Temple's inequality by Wick ordering in three dimensions

(a) A particle in three dimensions has H = −∇² + V with V = x⁴/10 + 2x²y² + y⁴/4 + y²z²/10 + z⁴/2 + x² + 4z² (ħ²/2m = 1). E₀ is its lowest energy. Enclose E₀ from the mean and variance of H in a Gaussian.
(b) As in (a), with V = x⁴/10 + 2x²y² + y⁴ + y²z²/10 + z⁴/2 + x² + 4z².
(c) As in (a), with V = x⁴/10 + 2x²y² + 2y⁴ + y²z²/10 + z⁴/2 + x² + 4z².

Bounds are rounded outwards (lower ones down, upper ones up), and energy variances are rounded up. Gaps and percentages come from the rounded numbers as printed.

(a) The ground state is unchanged by every reversal of coordinates that keeps V; let E₁ be the next such level. With V₀ = 25x²/16 + y² + 4z²,
  V − V₀ = (1/10)(x² + 5y²/4 − 45/16)² + (3/32)(y² + 8z²/15 − 19/12)² + (71/150)(z² − 55/568)² + 7x²y²/4 + z²/4 − 9365/9088
V₀'s first such excited state is the one that grows as y² times its Gaussian, at 5/4 + 1 + 2 + 2 + 2 = 33/4, so E₁ ≥ 33/4 − 9365/9088 > 36/5 = ρ. If E₁ ≥ ρ, then (H − E₀)(H − ρ) ≥ 0, so a state of mean energy η < ρ and variance σ² gives Temple's bounds η − σ²/(ρ − η) ≤ E₀ ≤ η.

If a Gaussian φ² gives x the variance α, the Wick powers :x²: = x² − α, :x³: = x³ − 3αx and :x⁴: = x⁴ − 6αx² + 3α² are orthogonal, with ⟨(:xⁿ:)²⟩ = n!αⁿ. Mixed powers are their products. In them, the constant term of Hφ/φ is η and the rest gives σ².

Take φ = e^(−x² − y²/2 − z²), with variances (1/4, 1/2, 1/4). Then
  Hφ/φ = x⁴/10 + 2x²y² + y⁴/4 + y²z²/10 + z⁴/2 − 3x² − y² + 5
    = (1/10):x⁴: + 2:x²y²: + (1/4):y⁴: + (1/10):y²z²: + (1/2):z⁴: − (37/20):x²: + (11/40):y²: + (4/5):z²: + 69/16
  σ² = (1/10)²(3/32) + 2²(1/16) + (1/4)²(3/2) + (1/10)²(1/16) + (1/2)²(3/32) + (37/20)²(1/8) + (11/40)²(1/2) + (4/5)²(1/8) ≤ 0.915
with 47% of that from :x²:. So η = 69/16 and E₀ ≥ 69/16 − 0.915/(36/5 − 69/16) = 24613/6160 > 3.995.

Take φ = e^(−3x²/4 − 5y²/8 − 9z²/8), with variances (1/3, 2/5, 2/9). Then
  Hφ/φ = x⁴/10 + 2x²y² + y⁴/4 + y²z²/10 + z⁴/2 − 5x²/4 − 25y²/16 − 17z²/16 + 5
    = (1/10):x⁴: + 2:x²y²: + (1/4):y⁴: + (1/10):y²z²: + (1/2):z⁴: − (1/4):x²: − (197/720):y²: − (427/1200):z²: + 2852/675
  σ² = (1/10)²(8/27) + 2²(16/225) + (1/4)²(384/625) + (1/10)²(64/2025) + (1/2)²(128/2187) + (1/4)²(2/9) + (197/720)²(8/25) + (427/1200)²(8/81) ≤ 0.392
with 73% of that from :x²y²:. So η = 2852/675 and E₀ ≥ 2852/675 − 0.392/(36/5 − 2852/675) > 4.093.

So 4.093 ≤ E₀ ≤ 4.226, a gap of 3.2% of the zero-point energy. Numerically (uncertified) E₀ ≈ 4.1878. On the same scale the lower bounds 3.995 and 4.093 miss it by 4.6% and 2.3%, and the upper bounds 4.313 and 4.226 by 3.0% and 0.91%.

(b) With V₀ = 16x²/9 + 16y²/9 + 4z²,
  V − V₀ = (1/10)(x² + 5y²/2 − 35/9)² + (3/8)(y² − 8z²/15 + 2/9)² + (59/150)(z² + 20/177)² + 3x²y²/2 + y²z²/2 − 7340/4779
V₀'s first such excited state is the one that grows as x² times its Gaussian, at 4/3 + 4/3 + 2 + 8/3 + 8/3 = 10, so E₁ ≥ 10 − 7340/4779 > 42/5 = ρ.

Take φ = e^(−x²/2 − y² − z²), with variances (1/2, 1/4, 1/4). Then
  Hφ/φ = x⁴/10 + 2x²y² + y⁴ + y²z²/10 + z⁴/2 − 4y² + 5
    = (1/10):x⁴: + 2:x²y²: + :y⁴: + (1/10):y²z²: + (1/2):z⁴: + (4/5):x²: − (59/40):y²: + (31/40):z²: + 369/80
  σ² = (1/10)²(3/2) + 2²(1/16) + (3/32) + (1/10)²(1/64) + (1/2)²(3/32) + (4/5)²(1/2) + (59/40)²(1/8) + (31/40)²(1/8) ≤ 1.05
with 30% of that from :x²:. So η = 369/80 and E₀ ≥ 369/80 − 1.05/(42/5 − 369/80) = 35029/8080 > 4.335.

Take φ = e^(−3x²/4 − 7y²/8 − 9z²/8), with variances (1/3, 2/7, 2/9). Then
  Hφ/φ = x⁴/10 + 2x²y² + y⁴ + y²z²/10 + z⁴/2 − 5x²/4 − 49y²/16 − 17z²/16 + 11/2
    = (1/10):x⁴: + 2:x²y²: + :y⁴: + (1/10):y²z²: + (1/2):z⁴: − (67/140):x²: − (3323/5040):y²: − (617/1680):z²: + 23927/5292
  σ² = (1/10)²(8/27) + 2²(16/441) + (384/2401) + (1/10)²(64/3969) + (1/2)²(128/2187) + (67/140)²(2/9) + (3323/5040)²(8/49) + (617/1680)²(8/81) ≤ 0.459
with 35% of that from :y⁴:. So η = 23927/5292 and E₀ ≥ 23927/5292 − 0.459/(42/5 − 23927/5292) > 4.403.

So 4.403 ≤ E₀ ≤ 4.522, a gap of 2.7% of the zero-point energy. Numerically (uncertified) E₀ ≈ 4.4774. On the same scale the lower bounds 4.335 and 4.403 miss it by 3.2% and 1.7%, and the upper bounds 4.613 and 4.522 by 3.0% and 1.0%.

(c) With V₀ = 16x²/9 + 4y² + 4z²,
  V − V₀ = (1/10)(x² + 5y²/2 − 35/9)² + (11/8)(y² − 8z²/55 − 74/99)² + (259/550)(z² − 20/63)² + 3x²y²/2 + y²z²/2 − 440/189
V₀'s first such excited state is the one that grows as x² times its Gaussian, at 4/3 + 2 + 2 + 8/3 + 8/3 = 32/3, so E₁ ≥ 32/3 − 440/189 > 83/10 = ρ.

Take φ = e^(−x²/2 − y² − z²), with variances (1/2, 1/4, 1/4). Then
  Hφ/φ = x⁴/10 + 2x²y² + 2y⁴ + y²z²/10 + z⁴/2 − 4y² + 5
    = (1/10):x⁴: + 2:x²y²: + 2:y⁴: + (1/10):y²z²: + (1/2):z⁴: + (4/5):x²: + (1/40):y²: + (31/40):z²: + 24/5
  σ² = (1/10)²(3/2) + 2²(1/16) + 2²(3/32) + (1/10)²(1/64) + (1/2)²(3/32) + (4/5)²(1/2) + (1/40)²(1/8) + (31/40)²(1/8) ≤ 1.06
with 35% of that from :y⁴:. So η = 24/5 and E₀ ≥ 24/5 − 1.06/(83/10 − 24/5) = 787/175 > 4.497.

Take φ = e^(−2x²/3 − y² − z²), with variances (3/8, 1/4, 1/4). Then
  Hφ/φ = x⁴/10 + 2x²y² + 2y⁴ + y²z²/10 + z⁴/2 − 7x²/9 − 4y² + 16/3
    = (1/10):x⁴: + 2:x²y²: + 2:y⁴: + (1/10):y²z²: + (1/2):z⁴: − (19/360):x²: − (9/40):y²: + (31/40):z²: + 9113/1920
  σ² = (1/10)²(243/512) + 2²(9/256) + 2²(3/32) + (1/10)²(1/64) + (1/2)²(3/32) + (19/360)²(9/32) + (9/40)²(1/8) + (31/40)²(1/8) ≤ 0.627
with 60% of that from :y⁴:. So η = 9113/1920 and E₀ ≥ 9113/1920 − 0.627/(83/10 − 9113/1920) > 4.569.

So 4.569 ≤ E₀ ≤ 4.747, a gap of 3.8% of the zero-point energy. Numerically (uncertified) E₀ ≈ 4.7087. On the same scale the lower bounds 4.497 and 4.569 miss it by 4.5% and 3.0%, and the upper bounds 4.800 and 4.747 by 1.9% and 0.81%.